Band bottom of a hexagonal array of quantum dots with space group P3̄m1

A particle in the infinite continuum has H = −∇²/(4π²) + V. The cell is spanned by two unit vectors 120° apart and a perpendicular one of length 1. With centres in fractional coordinates, V = −1.5 in balls of radius 0.21 centred at (1/3, 2/3, 1/3) and (2/3, 1/3, 2/3); and V = 0 elsewhere. Bound its least energy E₀.

Bounds are rounded outwards (lower ones down, upper ones up), and each term in a sum's upper bound is rounded up. Percentage widths come from the printed numbers.

The balls fill f = 2×(4π/3)×0.21³/(√3/2) ≈ 0.089587 of the cell. So ⟨V⟩ ≈ −0.134381, its variance is σ² ≈ 0.18351, and −1.5 ≤ E₀ ≤ −0.1343. Wave vectors are listed in the reciprocal basis, so exp(2πi G·r) is periodic for integers G = (h, j, l), and |G|² = (4/3)[h² + hj + j² + 0.75l²]. The ground state is periodic, and every wave but the constant has kinetic energy t = |G|² ≥ 1. Temple's bound fails, since 1 − 1.5 doesn't exceed ⟨V⟩. Capping all those t at 1 lowers H to 1 + V minus the projector on the constant. So E is a lower bound if 1 + V − E is positive, with harmonic mean at least 1. At E = −0.6938 that mean is 1/(0.089587/0.1938 + 0.910413/1.6938) ≈ 1.00024.

The Fourier coefficients are V(G) = V f F S, where F = 3(sin x − x cos x)/x³ at x = 2π|G| × radius, and S is the mean of exp(−2πi G·r) over the centres. Let w sum |V(G)|² over a set of equivalent G, so that by Parseval the w total σ². Off the constant, H ≥ t − 1.5, so by the Schur complement any E below −0.5 with Σ w/(t − 1.5 − E) ≤ ⟨V⟩ − E is a lower bound. Try E = −0.523, with F and w calculated from unrounded values:

G | count | t | x | F | S | w | w/(t − 0.977) ≤
(0, 0, 1) | 2 | 1 | 1.32 | 0.836 | −0.5 | 0.0063162 | 0.27462
(1, 0, 0) | 6 | 4/3 | 1.52 | 0.786 | −0.5 | 0.016747 | 0.04700
(1, 0, 1) | 6 | 7/3 | 2.02 | 0.648 | −0.5 | 0.01139 | 0.00840
(0, 1, 1) | 6 | 7/3 | 2.02 | 0.648 | 1 | 0.04556 | 0.03360
(1, 1, 0) | 6 | 4 | 2.64 | 0.456 | 1 | 0.02254 | 0.00746
(0, 0, 2) | 2 | 4 | 2.64 | 0.456 | −0.5 | 0.00188 | 0.00063
(1, 1, 1) | 12 | 5 | 2.95 | 0.361 | −0.5 | 0.007042 | 0.00176
(2, 0, 0) | 6 | 16/3 | 3.05 | 0.332 | −0.5 | 0.00298 | 0.00069
(1, 0, 2) | 6 | 16/3 | 3.05 | 0.332 | 1 | 0.01192 | 0.00274
(0, 1, 2) | 6 | 16/3 | 3.05 | 0.332 | −0.5 | 0.00298 | 0.00069

The remaining 0.0542, or 30% of σ², has t ≥ 19/3 and adds at most 0.01012. The total, 0.38771, is under ⟨V⟩ − E ≥ 0.38861, so E₀ ≥ −0.523, which beats −0.6938.

In real space, cut out a ball of radius 0.333 around each dot, with a free (Neumann) wall, which can only lower the energy. These don't overlap, and H ≥ 0 between them. At E = −0.4575 the radial solution sin(qr)/r has q ≈ 6.415, no node, and u′/u ≈ −3.303 at r = 0.21. The outer solution, with decay rate 4.250 and no slope at the wall, has the lower value −3.304 there. Joined, they make a positive u with Hu ≥ Eu, so E₀ ≥ −0.4575, which is better than −0.523.

Now keep all waves below t = Λ, and write [g] for a function's matrix in them. Schur's bound subtracts ([V²] − [V]²)/(Λ − 1.5 − E) from [V]. Capping the kinetic energy at Λ replaces [V] by [1/(Λ + V − E)]⁻¹ − Λ + E, since a positive g is at least [1/g]⁻¹. Either way, E is a lower bound if t plus that matrix has no eigenvalue below E.

waves | Λ | Ritz (upper) | Schur | capped | width/(⟨V⟩ − E₀) | time
1 | 1 | −0.13 | −0.79 | −0.70 | 659% | 5 ms
21 | 4 | −0.189 | −0.267 | −0.251 | 72% | 6 ms
59 | 19/3 | −0.214 | −0.237 | −0.234 | 23% | 12 ms
145 | 12 | −0.2194 | −0.2264 | −0.2260 | 7.6% | 30 ms
405 | 25 | −0.2204 | −0.2228 | −0.2227 | 2.7% | 0.2 s
1057 | 44 | −0.22091 | −0.22190 | −0.22189 | 1.1% | 2.9 s

So −0.22189 ≤ E₀ ≤ −0.22091. The table's percentages take ⟨V⟩ − E₀ as 0.086529. From 145 waves on, the width falls about as Λ^−1.5. The Ritz state has kinetic energy 0.12, and 23% of its weight in the balls, which fill 9.0%.

Second-order perturbation theory has Σw/t ≈ 0.00632 + 0.01256 + 0.00488 + 0.01953 + 0.00564 + 0.00047 + 0.00141 + 0.00056 + 0.00224 + 0.00056, plus at most 0.00856. Its energy, in [−0.1972, −0.1885], is provably too high.

At other strengths:

V scaled by | ⟨V⟩ | capped, one wave | E₀ from 405 waves
−1 | 0.1344 | 0.0549 | [0.09319, 0.09392]
0.25 | −0.0336 | −0.0498 | [−0.03759, −0.03749]
1 | −0.1344 | −0.6938 | [−0.2227, −0.2204]
4 | −0.5375 | −5.1053 | [−2.935, −2.876]